Two protons and four neutrons in the 0f7/2 shell with a Gaussian force: bounds on the lowest I = 12, T = 1 level

Two protons and four neutrons occupy one j = 7/2 orbit, a finite basis of 16 states, as in the simplest model of ⁴⁶Ti on a ⁴⁰Ca core. In MeV,
H = −2 n₀ − 0.78 n₁ − 0.85 n₂ − 1.26 n₃ − 0.05 n₄ − 1.62 n₅ + 0.53 n₆ − 3.9 n₇,
where n_J counts the pairs of angular momentum J = 0, …, 7 (isospin 1 for even J, 0 for odd). The pair energies come, scaled and rounded, from an attraction ∝ exp(−r²/μ²) in even partial waves, and a repulsion half as strong in odd ones, with μ = 1.5 in units of the oscillator length. Bound E, the lowest of the three levels with total spin I = 12 and isospin T = 1.

Bounds are rounded outwards (lower ones down, upper ones up), and the certificate's collected terms down. Gaps and percentages come from the printed numbers.

⟨H⟩ depends only on the mean n_J ≥ 0, so minimizing it under any conditions that every state obeys bounds E from below. There are 6·5/2 = 15 pairs, so E ≥ 15·(−3.9) = −58.5. Written as a sum over pairs, T² fixes Y = n₀ + n₂ + n₄ + n₆ at T(T + 1)/2 + 3·6·4/8 = 10. Likewise I² fixes X = 2 n₁ + 6 n₂ + 12 n₃ + 20 n₄ + 30 n₅ + 42 n₆ + 56 n₇ at I(I + 1) + 6·4·j(j + 1) = 156 + 378 = 534. These sum rules give −24.20, at n₀ = 83/21, n₆ = 127/21 and n₇ = 5.

The square of the rank-k multipole operator (k = 2, …, 7) can't be negative. Recoupled into pairs, it is G_k = 6 + 2 Σ R_k(J) n_J ≥ 0, with R_k(J) = −8(−1)^J{7/2 7/2 J; 7/2 7/2 k} (a 6j symbol). The isovector one (k ≥ 1) is G′_k = 18 + 2 (Σ_(J even) − 3 Σ_(J odd)) R_k(J) n_J ≥ 0. The SO(5) quasi-spin Casimir gives n₀ = [(6 − v)(16 − v)/4 + t(t + 1) − 2]/8 at seniority v and reduced isospin t. State counting allows (v, t) = (4, 0) and (6, 1), with n₀ = 1/2 and 0, so n₀ ≤ 1/2.

Of these 14 inequalities the minimum violates six. Each step imposes the violated one that raises the bound most. Only the closest runners-up are named, and bounds come from the unrounded minima.
1. G′₁ = 18 − (126 n₀ − 354 n₁ + 102 n₂ − 234 n₃ + 46 n₄ − 18 n₅ − 42 n₆ + 294 n₇)/63 is −9.21 there. Imposing G′₁ ≥ 0 gives E ≥ −19.93, at n₀ = 173/56, n₁ ≈ 0.671, n₆ = 387/56 and n₇ ≈ 4.33. In its place, n₀ ≤ 1/2 would give −21.03, G₃ (which was −6.0) would give −22.35 and G₇ (which was −1.9) would give −22.62.
2. Imposing n₀ ≤ 1/2 gives E ≥ −17.54, at n₀ = 1/2, n₁ ≈ 0.671, n₂ = 145/48, n₆ = 311/48 and n₇ ≈ 4.33. In its place, G₃ (which was −6.3) would give −18.34 and G₅ (which was −1.8) would give −19.42.
3. G₃ = 6 − (462 n₀ + 286 n₁ + 22 n₂ − 186 n₃ − 202 n₄ + 6 n₅ + 238 n₆ − 98 n₇)/231 is −0.96 there. Imposing G₃ ≥ 0 gives E ≥ −17.49, at n₀ = 1/2, n₁ ≈ 0.222, n₂ = 145/48, n₃ ≈ 0.552, n₆ = 311/48 and n₇ ≈ 4.23.
Now all 14 hold. For a certificate, subtract the conditions with rounded multipliers, collect terms, and give all 15 pairs the lowest coefficient:
H ≥ H − 0.391 G′₁ − 0.8039 (1/2 − n₀) − 0.05634 G₃ − 2.636 (Y − 10) − 0.01497 (X − 534)
≥ 26.5759 − 2.9375 n₀ − 2.9373 n₁ − 2.9375 n₂ − 2.9373 n₃ − 2.7492 n₄ − 2.1794 n₅ − 2.9374 n₆ − 2.9376 n₇
≥ 26.5759 − 15·2.9376 ≥ −17.49.
Leaving out one group at a time, the linear program falls to −21.03 without the G′_k, to −18.23 without seniority and to −17.54 without the odd-rank G_k, and can spare the even-rank G_k.

Trial states in this sector bound E from above. One of greatest G₂, with n_J ≈ 0.40, 0.23, 1.14, 0.37, 2.35, 1.07, 6.11, 3.33, gives E ≤ −14.01. The best I = 12, T = 1 vector in 5 determinants (8 ms), with n_J ≈ 0.43, 0.17, 1.14, 0.42, 2.30, 1.09, 6.12, 3.32, gives E ≤ −14.08. The best vector's excess of 3.41 MeV over −17.49 comes from the certificate's terms (multiplier times value in the unrounded state), led by 0.391·5.02 for G′₁ (58%), 0.7582·1.09 for n₅ (24%), 0.1884·2.30 for n₄ (13%) and 0.05634·2.23 for G₃ (4%).

For O of the form a†a†a† (T1) or a†a†a (T2), the three-body terms of O†O + OO† ≥ 0 cancel, which leaves 37 matrix conditions on the n_J, of size ≤ 8. Step 3 violates 13, above all T2 at rank 1/2 and isospin 1/2. That one implies −62 n₀ − n₂ + 34 n₃ + 133 n₄ + 47 n₅ − 70 n₆ + 44 n₇ ≥ 0, where step 3 has −283, and this cut alone gives −17.06. With all 37, a minimum (uncertified) has n_J ≈ 0.50, 0.14, 1.55, 0.27, 2.06, 0.93, 5.89, 3.65.
conditions | E ≥ | gap | time
sum rules | −24.20 | 228% | <1 ms
linear program | −17.49 | 77% | 2 ms
+ T1 | −17.30 | 73% | 30 ms
+ T2 | −15.52 | 33% | 60 ms
Gaps to the upper bound are shares of the 4.43 MeV spread of the pair energies. So −15.52 ≤ E ≤ −14.08 MeV, with the lower bound from the T2 row, whose own certificate isn't printed.

Nearby spins have these numbers of levels, two lower bounds and upper bound.
I | levels | linear program | + T1, T2 | E ≤
7 | 11 | −19.19 | −17.65 | −14.95
8 | 12 | −19.35 | −17.64 | −15.55
9 | 7 | −18.68 | −17.07 | −14.37
10 | 7 | −18.38 | −16.67 | −14.84
11 | 3 | −18.05 | −16.17 | −14.11
12 | 3 | −17.49 | −15.52 | −14.08
13 | 1 | −16.70 | −14.25 | −12.26
14 | 1 | −16.26 | −13.71 | −12.74
A further trial vector, of unrestricted spin, puts the lowest T = 1 level at or below −18.51. Run on all 15 possible spins, listed or not, the linear program leaves I ≤ 9 for it, the least bound among the rest being −18.38 at I = 10. Adding T1 and T2 leaves I = 0, 2 or 4, the least bound among the rest being −18.44 at I = 5.